Gap of a frustration-free condensate with 3 modes

N bosons with annihilators a, b, c have the Hamiltonian H/N, where H = B₁†B₁ + 2B₂†B₂ + B₃†B₃ and
B₁ = a² − c²
B₂ = ab − b²
B₃ = ac − bc
Bound the least nonzero level Δ as N → ∞.

All bounds are rounded outwards (lower ones down, upper ones up). The percentage width comes from the printed bounds.

H is a sum of positive terms hᵢⱼ, one for each pair of particles. On monomials in the creation operators it acts by differentiation, and is an integer matrix. Two particles: H = [[2,−2], [−2,2]] on a²,c²; H = [[2,−4], [−2,4]] on ab,b²; H = [[1,−1], [−1,1]] on ac,bc. So a pair term has norm 6.

Upper bounds. A condensate φ on which every B vanishes has zero energy. Move one boson to an eigenvector of the weighted sum of ∇B∇Bᵀ/|φ|². That state is an eigenstate of H/N up to an error of order 1/√N, so each nonzero eigenvalue x is at least Δ. For example, by amplitudes a:b:c,
1:1:1 has [[7,−3,−4], [−3,3,0], [−4,0,4]]/3, x(3x² − 14x + 12) = 0, so Δ ≤ (7 − √13)/3 ≤ 1.1315.

Lower bounds. H² sums products of pair terms that coincide (≥ 0), share one particle (T) or are disjoint (R ≥ 0). If T + tR ≥ κH for n particles and some fixed t, averaging over the n-subsets of N particles gives T + tR(n − 3)/(N − 3) ≥ κH(N − 2)/(n − 2). For large N the left side is at most H², so Δ ≥ κ/(n − 2). For n = 3, κ is the least generalized eigenvalue away from the zero mode. On the classes of connected states on which H acts:
a³,a²b,ab²,ac²,b³,bc²: H = [[6,0,0,−2,0,0], [0,6,−4,0,0,−2], [0,−4,8,0,−12,0], [−6,0,0,4,0,−2], [0,0,−4,0,12,0], [0,−2,0,−2,0,4]], T = [[24,0,0,−12,0,4], [0,24,−32,4,48,−12], [0,−32,80,0,−168,8], [−36,4,0,20,0,−12], [0,16,−56,0,120,0], [12,−12,8,−12,0,12]], κ⁵ − 18κ⁴ + 68κ³ + 120κ² − 704κ + 384 = 0, κ = −3.014
a²c,abc,b²c,c³: H = [[4,−1,0,−6], [−2,4,−6,0], [0,−3,6,0], [−2,0,0,6]], T = [[18,−6,6,−36], [−12,20,−32,12], [6,−16,26,0], [−12,2,0,24]], 3κ³ − 28κ² + 56κ + 36 = 0, κ = −0.5072
That proves nothing.
For n = 4, t = 1, κ is the least generalized eigenvalue away from the zero mode. On the classes of connected states on which H acts:
the 9 states connected to a⁴: κ = −2.130
a³c,a²bc,ab²c,ac³,b³c,bc³: H = [[9,−1,0,−6,0,0], [−3,9,−6,0,0,−6], [0,−6,11,0,−15,0], [−6,0,0,9,0,−3], [0,0,−5,0,15,0], [0,−2,0,−3,0,9]], T + R = [[90,−16,6,−84,0,24], [−48,94,−92,36,90,−84], [18,−92,178,0,−312,36], [−84,12,0,96,0,−48], [0,30,−104,0,222,0], [24,−28,12,−48,0,72]], 45κ⁵ − 1926κ⁴ + 28348κ³ − 165880κ² + 297472κ + 170624 = 0, κ = −0.4511
That proves nothing.

Lower bounds on Δ as n grows. Knabe's version uses only the n-particle gap ε and the pair term's norm, and the other columns are κ/(n − 2):
n | largest matrix | gap ε of H ≥ | Knabe (ε − 6)/(n − 2) | t = 0 | t = 1 | t = 100 | seconds
3 | 6 | 1.002 | none | fails (≈ −3.0) | fails (≈ −3.0) | fails (≈ −3.0) | 0.01
4 | 9 | 2.119 | none | fails (≈ −1.5) | fails (≈ −1.1) | fails (≈ −0.083) | 0.01
5 | 12 | 3.26 | none | fails (≈ −0.87) | fails (≈ −0.34) | 1.01 | 0.02
7 | 20 | 5.637 | none | fails (≈ −0.29) | 0.288 | 1.102 | 0.02
10 | 36 | 9.168 | 0.396 | 0.0839 | 0.620 | 1.119 | 0.03
15 | 72 | 14.88 | 0.683 | 0.327 | 0.815 | 1.1246 | 0.06
25 | 182 | 26.23 | 0.879 | 0.496 | 0.951 | 1.1278 | 0.2

So 1.1278 ≤ Δ ≤ 1.1315, a width of 0.33% of the upper bound. A worst state (uncertified) at n = 25, t = 100 has mean composition 32:34:34%, against 33:33:33% (100% in all before rounding) for the best condensate above.